Temple's bound with a proved gap for a 15-site piece of the square lattice in the Hubbard model

The sites, with one orbital each, lie on a square grid:

 1   2
 3   4   5   6   7
     8       9  10
    11  12  13  14
            15

The 18 nearest-neighbour bonds are 1–2, 3–4–5–6–7, 9–10, 11–12–13–14, 1–3, 2–4, 4–8, 6–9, 7–10, 8–11, 9–13, 10–14 and 13–15. The Hamiltonian is H = −Σ tᵢⱼhᵢⱼ + U Σ nᵢ↑nᵢ↓, where hᵢⱼ = Σσ (c†ᵢσ cⱼσ + h.c.) hops along a bond. The hopping tᵢⱼ is 0.3 on 13–15, and 1 on the other bonds, with U = 3.

With five electrons and total spin 1/2, this finite lattice model has 27,300 multiplets, with energies E₀ ≤ E₁ ≤ …. We bound E₀ from both sides, using only products of the Hamiltonian with vectors.

Bounds are rounded outwards: lower ones (including Temple's ρ) down, and upper ones (the mean energies) up. Differences and percentages come from the printed numbers.

Temple's inequality says that a state with mean energy m and variance σ² gives E₀ ≥ m − σ²/(ρ − m), provided that m < ρ ≤ E₁. It follows from ⟨(H − E₀)(H − ρ)⟩ ≥ 0. A Ritz value for E₁ is an upper bound, so it can't serve as ρ. But the repulsion is positive, so no level Eⱼ falls as U grows, and at U = 0 all are known. The one-electron levels are ±2.5950, ±2.2975, ±1.6535, ±1.2654, ±0.6920, ±0.5131 and 0 (three times). Listing their occupations from the lowest up, the free doublets begin:

level | occupations | energy
E₀ | 221 | −11.4385
E₁ | 2201 | −11.0504
E₂ | 212 | −10.7945
E₃ | 122 | −10.4970
E₄ | 22001 | −10.4770
E₅–E₆ | 2111 | −10.4064
E₇ | 220001 | −10.2981
E₈–E₉ | 1211 | −10.1089

The free E₁ gives ρ = −11.051, but at U = 3 the best trial state has m = −10.5446859, which is above it. So start from E₈ ≥ −10.109 and raise U in steps, with the start and the steps planned from the numerical low spectrum up to the final U. Eⱼ ≥ x means that at most j levels lie below x, so finding i of them in a window under x leaves at most j − i below the window, there and at all larger U. Residuals verify each value to 10⁻⁴ (1.0 s in all, without the planning).

U | known | eigenvalues found below that | conclusion
0.35 | E₈ ≥ −10.109 | −10.12993 | E₇ ≥ −10.131
0.6 | E₇ ≥ −10.131 | −10.1477, −10.1903, −10.2072, −10.2485 | E₃ ≥ −10.249
1.4 | E₃ ≥ −10.249 | −10.2622 | E₂ ≥ −10.263
2.2 | E₂ ≥ −10.263 | −10.2713 | E₁ ≥ −10.272

So ρ = −10.272 is valid at U = 3, whereas such a chain from E₅ or E₇ is estimated to end near −10.46 or −10.44. The trial states are Lanczos vectors grown from the free ground doublet, which has Σ⟨nᵢ↑nᵢ↓⟩ = 0.0140 + 2×0.0255 + 0.1228 + 0.0148 + 0.0368 + 0.0188 + 0.0170 + 0.0533 + 0.0450 + 0.0066 + 0.0105 + 0.0480 + 0.0160 + 0.00002 ≈ 0.4546, and so m ≈ −11.4385 + 3×0.4546. The tridiagonal matrix begins with −10.07, −2.45, −0.86, 2.52, −0.85 on its diagonal and 1.76, 2.98, 5.71, 4.98 beside it. Lehmann's bound is Temple's for the vector of the same Krylov space that makes it highest. Widths are shares of the 0.471 that m gains in all.

Lanczos steps | m ≥ E₀ | σ² | ρ − m | Temple | width | Lehmann | width
0 | −10.074 | 3.11 | −0.198 | no bound | – | no bound | –
1 | −10.4627 | 0.411 | 0.1907 | −12.62 | 458% | −12.43 | 418%
2 | −10.510 | 0.178 | 0.238 | −11.26 | 159% | −11.03 | 110%
3 | −10.529 | 0.0506 | 0.257 | −10.73 | 43% | −10.67 | 30%
4 | −10.536 | 0.0297 | 0.264 | −10.65 | 24% | −10.597 | 13%
6 | −10.5418 | 0.00717 | 0.2698 | −10.569 | 5.8% | −10.554 | 2.6%
8 | −10.5434 | 0.00348 | 0.2714 | −10.557 | 2.9% | −10.5476 | 0.89%
10 | −10.54422 | 0.00125 | 0.27222 | −10.5489 | 0.99% | −10.5457 | 0.31%
12 | −10.544498 | 0.000574 | 0.272498 | −10.5467 | 0.47% | −10.54508 | 0.12%
15 | −10.544648 | 0.000144 | 0.272648 | −10.54518 | 0.11% | −10.54480 | 0.032%
20 | −10.5446859 | 0.0000051 | 0.2726859 | −10.544705 | 0.0041% | −10.544695 | 0.0019%

Taking E₀ ≈ −10.5446859, after three steps the upper bound is off by 0.016 and Temple's by 0.19. The inequality allows the admixed states to sit at ρ, 0.273 above E₀, while their typical excitation energy σ²/(m − E₀) is 0.0506/0.016 ≈ 3.2. The numerical E₁ ≈ −10.096 in place of ρ would narrow Temple's last bracket by a factor of 1.65. Temple's last bound is −10.544705, and Lehmann's best gives −10.544695 ≤ E₀ ≤ −10.5446859. This doublet is nondegenerate, with the next at least 0.2726859 higher.